A lower bound on the ¹D energy of Ba⁴⁸⁺ from three moments of the distance between electrons

In Ba⁴⁸⁺, N = 8 electrons move around a fixed nucleus of charge Z = 56. In atomic units their nonrelativistic Hamiltonian is H = Σ h_i + Σ 1/r_ij, with h = −½∇² − Z/r and the second sum over the 28 pairs. We bound E, the lowest energy with total spin S = 0, orbital angular momentum L = 2 and even parity, in the continuum and not just in a basis set. H conserves those and the z components of S and L, so we fix them all. States and levels of H always mean those of this sector. Working is shown rounded, but the final bounds have been verified in interval arithmetic from the exact integrals. Bounds on E are rounded outwards, and the windows between them come from the printed numbers. Some other working uses unrounded values, so its last digits may not match, and a number printed as zero may only be small.

Shells and pairs
The levels of h are −Z²/2n², which is −1568 for the K shell (1s) and −392 for the L shell (2s and 2p). Call everything orthogonal to them external, or X. There h ≥ −Z²/18 = −174.2. The lowest occupation of the shells is K²L⁶, with a one-electron energy of −(7/4)Z² = −5488. Its only ¹D term comes from the configuration 1s² 2s² 2p⁴.

The mean of any function of r₁₂ in a pair state is a combination of the direct and exchange radial integrals F^k and G^k of its k-th Legendre component. For Z = 1 these are:
integral | r₁₂ | 1/r₁₂ | 1/r₁₂²
F⁰(1s,1s) | 35/16 | 5/8 | 2/3
F⁰(1s,2s) | 1007/162 | 17/81 | 0.09007
G⁰(1s,2s) | −896/19683 | 16/729 | 512/10935
F⁰(1s,2p) | 2549/486 | 59/243 | 0.08833
G¹(1s,2p) | −896/2187 | 112/2187 | 256/3645
F⁰(2s,2s) | 2167/256 | 77/512 | 4/105
F⁰(2s,2p) | 2001/256 | 83/512 | 17/420
G¹(2s,2p) | −837/256 | 45/512 | 3/56
F⁰(2p,2p) | 1815/256 | 93/512 | 11/210
F²(2p,2p) | −165/256 | 45/512 | 2/21

They scale as 1/Z, Z and Z². Here are the pair states at Z = 56, with the mean number of pairs that the ¹D term has in each.
pair | number | integrals | ⟨r₁₂⟩ | ⟨1/r₁₂⟩ | ⟨1/r₁₂²⟩
1s² ¹S | 1 | F⁰ | 0.03906 | 35.00 | 2091
1s2s ¹S | 1 | F⁰ + G⁰ | 0.1102 | 12.98 | 429.3
1s2s ³S | 3 | F⁰ − G⁰ | 0.1118 | 10.52 | 135.6
1s2p ¹P° | 2 | F⁰ + (1/3)G¹ | 0.09122 | 14.55 | 350.4
1s2p ³P° | 6 | F⁰ − (1/3)G¹ | 0.09610 | 12.64 | 203.6
2s² ¹S | 1 | F⁰ | 0.1512 | 8.422 | 119.5
2s2p ¹P° | 2 | F⁰ + (1/3)G¹ | 0.1201 | 10.72 | 182.9
2s2p ³P° | 6 | F⁰ − (1/3)G¹ | 0.1590 | 7.438 | 70.93
2p² ¹S | 1/3 | F⁰ + (2/5)F² | 0.1220 | 12.14 | 283.7
2p² ³P | 3 | F⁰ − (1/5)F² | 0.1289 | 9.188 | 104.5
2p² ¹D | 8/3 | F⁰ + (1/25)F² | 0.1261 | 10.37 | 176.2
The pairs 2s² ¹S and 2p² ¹S have the same symmetry. The element between them, −G¹(2s,2p)/√3, is 0.03371 for r₁₂ and −2.842 for 1/r₁₂.

The upper bound
Summed over the pairs, the repulsion is 35.00 + 12.98 + 3·10.52 + 2·14.55 + 6·12.64 + 8.422 + 2·10.72 + 6·7.438 + (1/3)·12.14 + 3·9.188 + (8/3)·10.37 = 318.2, so the hydrogenic state has the energy −5169.8. With Z − q in place of Z in its orbitals, it has −(7/4)(Z² − q²) + 5.683(Z − q). That is least at q = 1.62, and gives E ≤ −5174.3. Hydrogenic orbitals with the separate charges 55.6 for 1s, 54.1 for 2s and 52.7 for 2p, made orthogonal in order of n, give E ≤ −5176.9.

A first lower bound
Bazley's inequality says that 1/r₁₂ ≥ Π(Π r₁₂ Π)⁻¹Π for any projector Π on pair states. For each pair we may choose Π according to where the other electrons are, since that commutes with everything that acts on the pair. Take Π to project on the KK, KL or LL pair states, whichever makes the number of K electrons 2. The resulting Hamiltonian conserves the occupation of the shells. With two K electrons, each pair within the K and L shells keeps a repulsion of 1/⟨r₁₂⟩. The exception is 2s² ¹S with 2p² ¹S, whose 2 × 2 matrix has to be inverted. That gives them 7.050 and 8.735, with −1.948 between them. All other pairs keep nothing.

In K²L⁶ the repulsion kept is 25.60 + 9.075 + 3·8.943 + 2·10.96 + 6·10.41 + 7.050 + 2·8.325 + 6·6.288 + (1/3)·8.735 + 3·7.758 + (8/3)·7.927 = 254.6, which gives an energy of −5233.4. In K²L⁵X, the K and L electrons must have spin 1/2. Of such terms, 1s² 2s² 2p³ ²D° keeps the least repulsion, 25.60 + 9.075 + 3·8.943 + (3/2)·10.96 + (9/2)·10.41 + 7.050 + (3/2)·8.325 + (9/2)·6.288 + (3/2)·7.758 + (3/2)·7.927 = 196.1. In the same way, each other occupation that occurs in the sector has a floor under its energy.
occupation | one-electron energy ≥ | lowest term | repulsion kept | floor
K²L⁵X | −5270.2 | 1s² 2s² 2p³ ²D° | 196.1 | −5074.1
K²L⁴X² | −5052.4 | 1s² 2s² 2p² with 1s² 2p⁴ ³P | 145.6 | −4906.9
KL⁶X | −4094.2 | – | 0 | −4094.2
KL⁵X² | −3876.4 | – | 0 | −3876.4
L⁷X | −2918.2 | – | 0 | −2918.2
L⁶X² | −2700.4 | – | 0 | −2700.4
Of the remaining occupations that symmetry doesn't rule out, K²L³X³ has the lowest floor, −4731.7.
Every floor is higher, so E ≥ −5233.4.

Spending the spare energy
The other occupations have energy to spare, and we can trade it for more repulsion in the lowest one. Write V = 1/r₁₂, W = Π(Π r₁₂ Π)⁻¹Π and Q = 1 − Π. Bazley's inequality loses Δ = ΠVΠ − W. For any operator Y, expanding (1 − r₁₂Y)†V(1 − r₁₂Y) ≥ 0 gives V ≥ Y + Y† − Y†r₁₂Y. With Y = (1 − τ)W + τVΠ, that is V ≥ ΠVΠ − (1 − τ)²Δ + τ(QVΠ + ΠVQ). The last term takes the pair out of Π, and we remove it by completing a square with any κ > 0:
V ≥ ΠVΠ − (1 − τ)²Δ − τ²σ²/κ − κQ, where σ² = ΠV²Π − (ΠVΠ)².
The best τ is Δκ/(Δκ + σ²), which recovers τΔ. In return, a pair that is outside Π now attracts with strength κ. We use this only where the other electrons' shells are those of K²L⁶ less a pair in Π, with its own κ and τ for KK, KL and LL pairs, and keep Bazley's inequality elsewhere.

For example, 1s2p ³P° has Δ = 12.64 − 1/0.09610 = 2.23 and σ² = 203.6 − 12.64² = 43.8. For small κ a class of pairs recovers about κΔ²/σ². Summed over the pairs:
pairs | Δ | σ² | Δ²/σ²
KK | 9.40 | 866 | 0.10
KL | 29.2 | 875 | 0.98
LL | 25.0 | 557 | 1.1

Each other occupation pays for every pair whose removal leaves the same shells as removing a pair from K²L⁶. Its spare energy, the height of its floor above −5233.4, has to cover both that payment and the gain in the bound.
occupation | spare energy | payment
K²L⁵X | 159.3 | 2κ_KL + 5κ_LL
K²L⁴X² | 326.5 | κ_LL
KL⁶X | 1139 | κ_KK + 6κ_KL
KL⁵X² | 1357 | κ_KL
L⁷X | 2315 | 7κ_KK
L⁶X² | 2533 | κ_KK

The occupation with the least to spare for each payment is K²L⁵X. A unit of its spare energy buys at first 0.98/2 = 0.49 from KL pairs or 1.1/5 = 0.22 from LL pairs. It pays nothing for KK pairs, so only the other occupations limit κ_KK. We optimize the prices in several forms, to two digits, and note which occupation has the least left over.
form | κ_KK | κ_KL | κ_LL | least left over | gain
all equal | 19 | 19 | 19 | K²L⁵X | 24.5
only KK pairs | 320 | 0 | 0 | L⁷X | 7.3
only KK and KL pairs | 320 | 65 | 0 | K²L⁵X | 27.3
only KK and LL pairs | 320 | 0 | 27 | K²L⁵X | 21.0
all free | 320 | 36 | 11 | K²L⁵X | 31.5

The proof
KK pairs: σ²/κ is 866/320 = 2.71, so take τ = 0.78 ≈ 9.40/(9.40 + 2.71). The loss is 0.22²·9.40 + 0.78²·2.71 = 2.10.
KL pairs: σ²/κ is 875/36 = 24.3, so take τ = 0.55 ≈ 29.2/(29.2 + 24.3). The loss is 0.45²·29.2 + 0.55²·24.3 = 13.3.
LL pairs: σ²/κ is 557/11 = 50.6, so take τ = 0.33 ≈ 25.0/(25.0 + 50.6). The loss is 0.67²·25.0 + 0.33²·50.6 = 16.7.
So K²L⁶ keeps a repulsion of 318.2 − 32.1 = 286.1, for an energy of −5201.9. After paying, the lowest other floors are −5074.1 − 2·36 − 5·11 = −5201.1 for K²L⁵X, −2918.2 − 7·320 = −5158.2 for L⁷X and −4906.9 − 11 = −4917.9 for K²L⁴X².

Result
−5201.9 ≤ E ≤ −5176.9. The window of 25.0 is 7.9% of the hydrogenic state's repulsion, where Bazley's inequality alone left 56.5.